Ten spin-polarized fermions on Haldane's sphere at 2l = 17 with dipolar repulsion

N = 10 spin-polarized fermions share the 18 orbitals of one Landau level on a sphere, a finite shell with l = 17/2. That is the value 2l = 2 N − 3 of the Moore–Read ν = 1/2 state. With n_m the number of pairs of angular momentum 2l − m (m odd), and Haldane's pseudopotentials V_m as coefficients,
H = 2.5489 n₁ + 0.3492 n₃ + 0.1684 n₅ + 0.1102 n₇ + 0.0835 n₉ + 0.0692 n₁₁ + 0.0611 n₁₃ + 0.0567 n₁₅ + 0.055 n₁₇.
These are the rounded values for 10/r³ in the n = 0 Landau level, with r the chord in magnetic lengths ℓ and radius √(17/2). There is no neutralizing background. Bound the ground-state energy E.

Bounds are rounded outwards (lower ones down, upper ones up), and the certificate's constant down. Gaps come from the printed numbers, and the shares of the excess are rounded to sum to 100%.

The 9 numbers n_m ≥ 0 sum to 45. Spread evenly over the pair states they give 30.58, the mean energy of all 43,758 states. The occupations 100011111000011110 of the L_z orbitals give E ≤ 24.58. An unrestricted determinant (90 ms) gives E ≤ 23.62. The best vector in 1,514 occupation states (60 ms) gives E ≤ 21.07. Gaps to the best upper bound are given as shares of the 9.51 gained below that mean.

Minimizing ⟨H⟩ over mean n_m, under conditions that every state obeys, bounds E from below. The rank-k density multipole has the square G_k = 10 + 2 Σ R_k(m) n_m ≥ 0, where the 6j symbol in R_k(m) = 18(−1)^m{17/2 17/2 17−m; 17/2 17/2 k} makes it a polynomial in x = (17 − m)(18 − m)/161.5 − 1: R₁ = x, R₂ = (969 x² + 6 x − 323)/640. The eight holes form h_m = n_m − (1/9) w_m ≥ 0 pairs in a channel of w_m states, so n₁ ≥ 11/3, n₃ ≥ 29/9, n₅ ≥ 25/9 and so on.
With G₁ alone, the minimum 6.86 has n₅ = 755/23 and n₇ = 280/23, where R₁ ≈ −0.034, −0.319 and G₁ = 0. Dually, with rounded multipliers, every V_m ≥ 0.1753 + 0.2043 R₁, and Σ R_k n_m ≥ −5, so E ≥ 45·0.1753 − 5·0.2043 ≥ 6.86.
With G₁ and G₂ alone, the minimum 9.80 has n₃ ≈ 18.61, n₅ ≈ 16.36 and n₁₇ ≈ 10.03, where R₂ ≈ −0.365, −0.503, 1.000 and G₁ = G₂ = 0. Dually, again with rounded multipliers, every V_m ≥ 0.2919 + 0.4520 R₁ + 0.2150 R₂, so E ≥ 45·0.2919 − 5·0.6670 ≥ 9.80.
With G₁, …, G₃ alone, the minimum 13.79 has n₁ ≈ 1.61, n₃ ≈ 23.49, n₉ ≈ 8.49 and n₁₁ ≈ 11.42, where R₃ ≈ −0.211, −0.402, 0.416, 0.110 and G₁ = G₂ = G₃ = 0.
With G₁, …, G₄ alone, the minimum 14.64 has n₁ ≈ 2.06, n₃ ≈ 22.33, n₉ = 646/45, n₁₁ ≈ 4.24 and n₁₇ = 85/42, where R₄ ≈ −0.440, 0.031, −0.361, −0.385, 1.000 and G₁ = G₂ = G₃ = G₄ = 0.
Each row gives the bound, and the multipole that its minimum violates most, both from unrounded n_m.
conditions | E ≥ | gap | worst multipole | time
G_k, k ≤ 1 | 6.86 | 149% | G₂ = −32 | <1 ms
G_k, k ≤ 2 | 9.80 | 119% | G₁₁ = −26 | <1 ms
G_k, k ≤ 3 | 13.79 | 77% | G₉ = −9.1 | <1 ms
G_k, k ≤ 4 | 14.64 | 68% | G₇ = −7.3 | <1 ms
G_k, k ≤ 5 | 14.64 | 68% | G₇ = −7.3 | <1 ms
G_k, k ≤ 6 | 14.64 | 68% | G₇ = −7.3 | <1 ms
G_k, k ≤ 8 | 14.84 | 66% | G₉ = −8.7 | 2 ms
G_k, k ≤ 10 | 16.25 | 51% | G₁₁ = −3.1 | 1 ms
G_k, k ≤ 12 | 16.52 | 48% | all ≥ 0 | 2 ms
all G_k, holes | 17.48 | 38% | all ≥ 0 | 4 ms

A rounded certificate for the full linear program subtracts
0.276 G₁ + 0.174 G₂ + 0.055 G₃ + 0.003 G₉ + 1.764 h₁ + 0.01 h₇ + 0.006 h₁₅ + 0.019 h₁₇
from H, leaving the constant 1.4167 and pair energies ≥ 0.3560. So E ≥ 45·0.3560 + 1.4167 ≥ 17.43. The best trial state's excess of 3.64 over that sits, by unrounded values, in h₁ (85%), G₂ (6%) and G₃ (5%), with the other 4% in smaller terms. The unrounded certificate, which isn't printed, proves the stronger 17.48.

For cubic O, O†O + OO† has no three-body part, so it constrains the n_m too. Its positivity for O = a†a†a† (T1: 21 blocks up to 3×3, 30 ms) gives 18.28 (gap 29%). Adding O = a†a†a (T2: 25 blocks up to 9×9, 90 ms) gives 19.95 (gap 12%). In all, 19.95 ≤ E ≤ 21.07, with the lower bound from the run with T2, whose own certificate isn't printed.

The mean n_m at each optimum, and the structure factor from all the unrounded n_m (uncertified):
m | x | spread evenly | linear program | + T1, T2 | best trial
1 | 0.68 | 9.71 | 3.67 | 4.88 | 5.42
3 | 0.30 | 8.53 | 15.55 | 13.71 | 12.62
5 | −0.03 | 7.35 | 8.13 | 7.08 | 7.40
7 | −0.32 | 6.18 | 2.33 | 4.23 | 5.05
9 | −0.55 | 5.00 | 4.26 | 5.44 | 5.22
11 | −0.74 | 3.82 | 7.06 | 5.34 | 4.78
13 | −0.88 | 2.65 | 3.34 | 3.21 | 3.03
15 | −0.96 | 1.47 | 0.56 | 1.01 | 1.28
17 | −1.00 | 0.29 | 0.11 | 0.11 | 0.20
G_k/10 for k = 1, …, 12, linear program: 0, 0, 0, 0.71, 2.23, 0.80, 0.53, 0.48, 0, 0.10, 0.14, 0.33.
+ T1, T2: 0.00, 0.10, 0.24, 0.64, 1.66, 0.91, 0.56, 0.33, 0.19, 0.18, 0.28, 0.48.
Best trial: 0.02, 0.12, 0.29, 0.73, 1.37, 0.88, 0.57, 0.37, 0.25, 0.25, 0.33, 0.45.

Adding ⟨H⟩ ≤ 21.07 and extremizing each quantity proves that every ground state has 4.87 ≤ ⟨n₁⟩ ≤ 5.51, 11.47 ≤ ⟨n₃⟩ ≤ 13.88, 6.82 ≤ ⟨G₅⟩ ≤ 17.34 and G₁ ≤ 1.20. As L(L + 1) = 80.75 G₁, its angular momentum is L ≤ 9, out of a possible 40.